The Hartree–Fock weight in AlB, from energy moments

AlB has a bond of 2.49 Å, with z pointing from Al to B. Ĥ is the Coulomb Hamiltonian of 6 electrons (12 more are frozen) in 11 orbitals: 5σ² 6σ² 7σ² of Hartree–Fock (RHF) in cc-pVTZ, and the span of their 8 most occupied MP2 natural virtuals. Its rounded integrals define a finite-basis problem, not the continuum one. Energies are in mEh, with totals counted from E(RHF) = −266.418 Eh. The Fock levels are 5σ −539 (71% on B), 6σ −375 (64% on Al), 7σ −231 (58% on B), 2π 87 (68% on Al), 3π 164 (72% on B), 8σ 287 (57% on Al), 9σ 494 and 4π 539. Percentages are uncertified weights of orbitals on atoms and, below, of vectors in excitations i → a of the RHF determinant (only the largest are listed).

ψ is the lowest of 2377 ¹A₁ states (in C₂v), with energy E₀. Bound w = |⟨Φ|ψ⟩|², for the RHF determinant Φ, from its Lanczos coefficients a_k (diagonal) and b_k, which encode its energy moments, and a sharp floor under the second level. Bounds are rounded outwards. Widths are taken from the printed bounds; other table entries, intermediate steps and diagnostics use unrounded values.

As exceptions, (V/D)², the share of the variance and the share of the slack come from the printed numbers.

The second ¹A₁ level (60% 7σ² → 2π²), rounded down, is β = −8. A verified Cholesky factorization of Ĥ − β plus a rank-one term proves that only ψ lies below it (this step needs the whole matrix, and is not timed below). So w is Φ's whole weight below −8. These are the heaviest excitations in ψ, each with the norm V and mean energy D of its part of ĤΦ, and the first-order weight (V/D)² (all uncertified):
excitation | coupling V | energy D | (V/D)² | weight in ψ
6σ 7σ → 2π 3π | 60 | 564 | 0.011 | 0.025
7σ² → 2π² | 25 | 220 | 0.013 | 0.015
6σ² → 2π² | 57 | 490 | 0.014 | 0.012
5σ 6σ → 2π 3π | 81 | 784 | 0.011 | 0.011
6σ² → 3π² | 57 | 677 | 0.0071 | 0.0084

Their V² make up 19% of the variance, b₁² = 302.22². As the mean a₁ = 0 lies above β = −8, two moments allow w = 0. Next, a₂ = 899.58, so the Ritz values are 449.79 ∓ √(449.79² + 302.22²) = −92.10 and 991.68. As E₀ is below the first, averaging (Ĥ − 991.68)² in Φ gives w ≤ (302.22² + 991.68²)/1083.78² ≈ 0.916 (Gauss). For the other side, the pivots of the Lanczos matrix minus β start from d₁ = 8, with d₂ = 899.58 + 8 − 302.22²/8 = −10509.5. Closing the chain with a* = β + b₂²/d₂ = −8 + 463.74²/(−10509.5) = −28.5 makes β an eigenvalue, with the levels −280.3, −8 and 1159.4 (Gauss–Radau) and the lowest eigenvector (1, −0.9274, 1.7079). No spectrum with these moments has less weight below β (Chebyshev–Markov–Stieltjes), so w ≥ 1/(1 + 0.9274² + 1.7079²) ≈ 0.209.

Repeating this for 10 steps (54 ms to find a_k and b_k), the lowest levels also enclose E₀ (Lehmann, Ritz). The last column uses the uncertified w = 0.8378:
k | a_k | b_k | d_k | a* | E₀ ≥ | E₀ ≤ | w ≥ | w ≤ | width/(1 − w)
1 | 0 | 302 | 8 | 11409 | none | 0 | 0 | 1 | 6.2
2 | 900 | 464 | −10509 | −28 | −280.3 | −92.1 | 0.209 | 0.916 | 4.4
3 | 1263 | 678 | 1291 | 348 | −149.8 | −107.4 | 0.533 | 0.877 | 2.1
4 | 1574 | 777 | 1226 | 484 | −124.7 | −111.8 | 0.714 | 0.859 | 0.89
5 | 1891 | 917 | 1408 | 590 | −117.5 | −113.1 | 0.793 | 0.851 | 0.36
6 | 1912 | 1096 | 1322 | 900 | −115.6 | −113.6 | 0.818 | 0.848 | 0.18
7 | 2090 | 1124 | 1190 | 1053 | −114.90 | −113.95 | 0.828 | 0.845 | 0.10
8 | 2262 | 1122 | 1209 | 1034 | −114.62 | −114.12 | 0.8331 | 0.8426 | 0.059
9 | 2216 | 1186 | 1182 | 1181 | −114.50 | −114.22 | 0.8353 | 0.8413 | 0.037
10 | 2392 | 1257 | 1211 | 1296 | −114.44 | −114.28 | 0.8365 | 0.8402 | 0.023

At k = 3, 89% of the slack is in the lower bound, whose spectrum puts 0.38 at −8. The true second level has no weight, and the heaviest excited levels have 0.0092 at −2 (57% 7σ² → 2π²), 0.010 at 320 (48% 6σ → 8σ) and 0.010 at 422 (7.7% 6σ² → 2π 3π), uncertified. Lowering β to −61 or −93 would leave w ≥ 0.213 or 0.014. Knowing E₀ = −114.39 would give Gordon's w ≤ 1/(1 + (114.39/302.22)²) ≈ 0.875, and then [0.694, 0.852] at k = 2, [0.798, 0.845] at k = 3 and [0.826, 0.843] at k = 4.

Varying Al–B, with new orbitals each time:
Al–B | b₁ | a₂ | b₂ | β | w ≥ (Cantelli) | w at k = 2 | w later | heaviest excitation
2.20 Å | 312 | 972 | 492 | −24 | none | [0.137, 0.921] | [0.8246, 0.8281] at k = 12 | 3.6% 6σ 7σ → 2π 3π
2.49 Å | 302 | 900 | 464 | −8 | none | [0.209, 0.916] | [0.8365, 0.8402] at k = 10 | 2.5% 6σ 7σ → 2π 3π
2.90 Å | 290 | 814 | 441 | −8 | none | [0.208, 0.908] | [0.8347, 0.8391] at k = 8 | 2.2% 7σ² → 8σ²
3.40 Å | 279 | 743 | 430 | −23 | none | [0.141, 0.900] | [0.8110, 0.8157] at k = 8 | 5.7% 7σ² → 8σ²